The magnetization curve of a spin-½ Heisenberg strip with four sites, one square and one pendant spin per cell

Each cell n ∈ ℤ has spins aₙ, bₙ, cₙ and dₙ of length ½ (ħ = 1), and

H = H₀ − h Sᶻ_total, with H₀ = Σₙ [aₙ·bₙ + aₙ·aₙ₊₁ + bₙ·cₙ + bₙ·bₙ₊₁ + cₙ·dₙ].

Bound M, the ground state's Sᶻ per cell, for h ≥ 0.

Bounds on energies, M and h are rounded outwards (lower ones down, upper ones up). Widths come from the printed bounds.

Let e(h) be the ground-state energy per cell. At h = 0.9, the translates of

K = 0.8 a₁·b₁ + 0.2 a₂·b₂ + a₁·a₂ + b₁·c₁ + b₁·b₂ + c₁·d₁ − 0.5 aᶻ₁ − 0.4 aᶻ₂ − 0.6 bᶻ₁ − 0.3 bᶻ₂ − 0.9 cᶻ₁ − 0.9 dᶻ₁

add up to H. The lowest sectors of K begin at −1.353 for total Sᶻ = −1 (15 states), −2.5054 for 0 (20), −2.496 for 1 (15) and −1.988 for 2 (6). So e(0.9) ≥ −2.506.

Below, L ≤ e comes in the same way from clusters of up to eleven spins, with optimized weights. These are separate certificates, which are not printed, and L(0.9) = −2.257 improves on the bound from K. A matrix-product state with ⟨H₀⟩ ≤ ε and magnetization m (both rounded safely) gives e ≤ U = ε − hm, rounded up. Reversing all spins shows that M ≥ 0 for h > 0. A ground state at h is a trial state at h′, so (h′ − h)M ≤ U(h) − L(h′), and the best h′ on each side gives the last column. A cluster certificate proves M = 2 for h > 3.390.

h | ε | m | U | L | proved M
0 | −2.0052 | 0 | −2.0052 | −2.112 | within ±0.24
0.3 | −2.0052 | 0 | −2.0052 | −2.116 | 0 to 0.42
0.6 | −1.9059 | 0.224 | −2.0403 | −2.147 | 0 to 0.69
0.9 | −1.687 | 0.5139 | −2.1495 | −2.257 | 0.05 to 0.98
1.2 | −1.3533 | 0.829 | −2.3481 | −2.452 | 0.33 to 1.26
1.5 | −0.9729 | 1.1139 | −2.6437 | −2.737 | 0.64 to 1.41
1.8 | −0.6941 | 1.2841 | −3.0054 | −3.102 | 0.92 to 1.50
2.1 | −0.4521 | 1.4085 | −3.4099 | −3.497 | 1.12 to 1.63
2.4 | −0.2046 | 1.5186 | −3.8492 | −3.905 | 1.24 to 1.71
2.7 | 0.0549 | 1.6204 | −4.3201 | −4.383 | 1.38 to 1.77
3 | 0.3489 | 1.7235 | −4.8216 | −4.882 | 1.52 to 1.87
3.3 | 0.805 | 1.8675 | −5.3577 | −5.381 | 1.62 to 1.98
3.6 | 1.25 | 2 | −5.95 | −5.95 | 2

The trial states stay at m ≈ 0 from h = 0 to 0.3, but with U − L up to 0.1108 there, M is held only loosely. The trial state at h = 0 has, averaged over n, ⟨aₙ·bₙ⟩ = −0.425, ⟨aₙ·aₙ₊₁⟩ = −0.351, ⟨bₙ·cₙ⟩ = −0.217, ⟨bₙ·bₙ₊₁⟩ = −0.319 and ⟨cₙ·dₙ⟩ = −0.693.

At h = 0.3, the rows 0 and 0.9 give (−2.112 + 2.0052)/0.3 ≤ M ≤ (−2.0052 + 2.257)/0.6. That interval depends on the cluster (a run of sites in the order a₁, b₁, c₁, d₁, a₂, …) as follows. The row a₁…b₂ beats the −2.506 of K on the same cluster, because K has simple weights in place of the optimal ones.

best of up to three clusters of each length, by the sum of both L | L(0) | L(0.9) | M(0.3) | width, as a part of saturation | time
a₁…b₂ | −2.475 | −2.501 | 0 to 0.83 | 42% | 0.08 s
a₁…c₂ | −2.44 | −2.501 | 0 to 0.83 | 42% | 0.1 s
a₁…d₂ | −2.44 | −2.488 | 0 to 0.81 | 41% | 0.07 s
a₁…a₃ | −2.215 | −2.329 | 0 to 0.54 | 27% | 0.4 s
a₁…b₃ | −2.112 | −2.257 | 0 to 0.42 | 21% | 1 s

The rounded table can't prove an exactly flat plateau, but it limits how wide one can be. A state of magnetization M has ⟨H₀⟩ ≥ L + hM for every row of the first table. To be a ground state it must lie at or below every trial energy, which is possible only between the fields listed here for chosen values of M.

M | ⟨H₀⟩ ≥ | lowest h | highest h
0 | −2.112 | 0 | (−1.687 + 2.112)/0.5139 ≤ 0.83
1 | −1.237 | (−1.237 + 1.687)/(1 − 0.5139) ≥ 0.92 | (−0.6941 + 1.237)/(1.2841 − 1) ≤ 1.92